Ground-state positivity for an Ising model with Dzyaloshinskii–Moriya terms on a single bond

Each site has a spin ½ with Pauli matrices X, Y, Z, and a string is a product of these. Without a trial state, bound ⟨O⟩ from below in every ground state, for
  (a) H = 3Z₁Z₂ + 2X₁Z₂ − 2Z₁X₂
    O = −X₁Z₂
  (b) H = Z₁Z₂ + X₁Z₂ − Z₁X₂
    O = −Z₁Z₂

Lower bounds are rounded down. Percentages come from the rounded numbers as printed.

(a) No operator A can lower a ground state's energy E₀, so ⟨A†[H, A]⟩ = ⟨A†(H − E₀)A⟩ ≥ 0. Write Re for the Hermitian part. Squares have nonnegative means in any state. A commutator with H has mean 0 in any eigenstate. Take
  A₁ = 5Y₁ + 11iZ₁Z₂ + 4iX₁Z₂ − 14iX₁X₂
    [H, A₁] = −30iX₁Z₂ − 36Y₁ + 20iZ₁Z₂ + 12Y₂ + 20iX₁X₂
    Re(A₁†[H, A₁]) = −360 − 294Z₁Z₂ + 128X₁Z₂ + 120Y₁Y₂ + 472Z₁X₂ − 48X₁X₂
  A₂ = 4X₂ − 7iX₁Y₂ − 2iZ₁Y₂ + 4Z₁
    [H, A₂] = 24iZ₁Y₂ − 40X₂ − 8Z₂ + 16iX₁Y₂ − 16iY₁Z₂
    Re(A₂†[H, A₂]) = −320 − 208Z₁Z₂ − 408X₁Z₂ − 128Y₁Y₂ − 256Z₁X₂ + 88X₁X₂
  A₃ = 2 + 2Z₁Z₂ − Z₁X₂ + iY₁
    A₃†A₃ = 10 + 8Z₁Z₂ − 4Z₁X₂ + 4X₁Z₂ − 2X₁X₂
  i[H, Y₁]/2 = 3X₁Z₂ − 2Z₁Z₂ − 2X₁X₂, whose mean is 0
Let W = Re(A₁†[H, A₁]) + Re(A₂†[H, A₂]) + 54A₃†A₃ − 34(i[H, Y₁]/2), and compare it with O term by term:
operator | coefficient in W | in 166·O
X₁Z₂ | 128 − 408 + 54·4 − 34·3 = −166 | −166
Z₁Z₂ | −294 − 208 + 54·8 − 34·(−2) = −2 | 0
Y₁Y₂ | 120 − 128 = −8 | 0
Z₁X₂ | 472 − 256 + 54·(−4) = 0 | 0
X₁X₂ | −48 + 88 + 54·(−2) − 34·(−2) = 0 | 0
1 | −360 − 320 + 54·10 = −140 | 0
So 166·O = W + 140 + 2Z₁Z₂ + 8Y₁Y₂. As ⟨W⟩ ≥ 0 and no string's mean exceeds 1 in size, ⟨O⟩ ≥ (140 − 2 − 8)/166 = 65/83 ≥ 0.7831.

Numerically (uncertified) the mean is 0.800, of which the bound proves 98%.

(b) Take
  A₁ = Z₂ − iY₁X₂
    [H, A₁] = 2X₁ + 2iZ₁Y₂
    Re(A₁†[H, A₁]) = 4X₁Z₂ + 4Z₁X₂
  A₂ = 2X₂ − iZ₁Y₂ − 6iX₁Y₂ + 4Z₁
    [H, A₂] = 4iZ₁Y₂ − 14X₂ − 2Z₂ + 4iX₁Y₂ − 8iY₁Z₂
    Re(A₂†[H, A₂]) = −56 − 30Z₁Z₂ − 124X₁Z₂ − 32Y₁Y₂ − 102Z₁X₂ + 20X₁X₂
  i[H, Y₁]/2 = X₁Z₂ − Z₁Z₂ − X₁X₂, whose mean is 0
  i[H, Y₂]/2 = Z₁X₂ + X₁X₂ + Z₁Z₂, whose mean is 0
Let W = 487Re(A₁†[H, A₁]) + 19Re(A₂†[H, A₂]) + 380(i[H, Y₁]/2) − 10(i[H, Y₂]/2):
operator | in W | in 960·O
Z₁Z₂ | 19·(−30) + 380·(−1) − 10 = −960 | −960
X₁Z₂ | 487·4 + 19·(−124) + 380 = −28 | 0
Z₁X₂ | 487·4 + 19·(−102) − 10 = 0 | 0
Y₁Y₂ | 19·(−32) = −608 | 0
X₁X₂ | 19·20 + 380·(−1) − 10 = −10 | 0
1 | 19·(−56) = −1064 | 0
So 960·O = W + 1064 + 28X₁Z₂ + 608Y₁Y₂ + 10X₁X₂. Thus ⟨O⟩ ≥ (1064 − 28 − 608 − 10)/960 = 209/480 ≥ 0.4354.

Numerically the mean is 0.447, of which the bound proves 97%.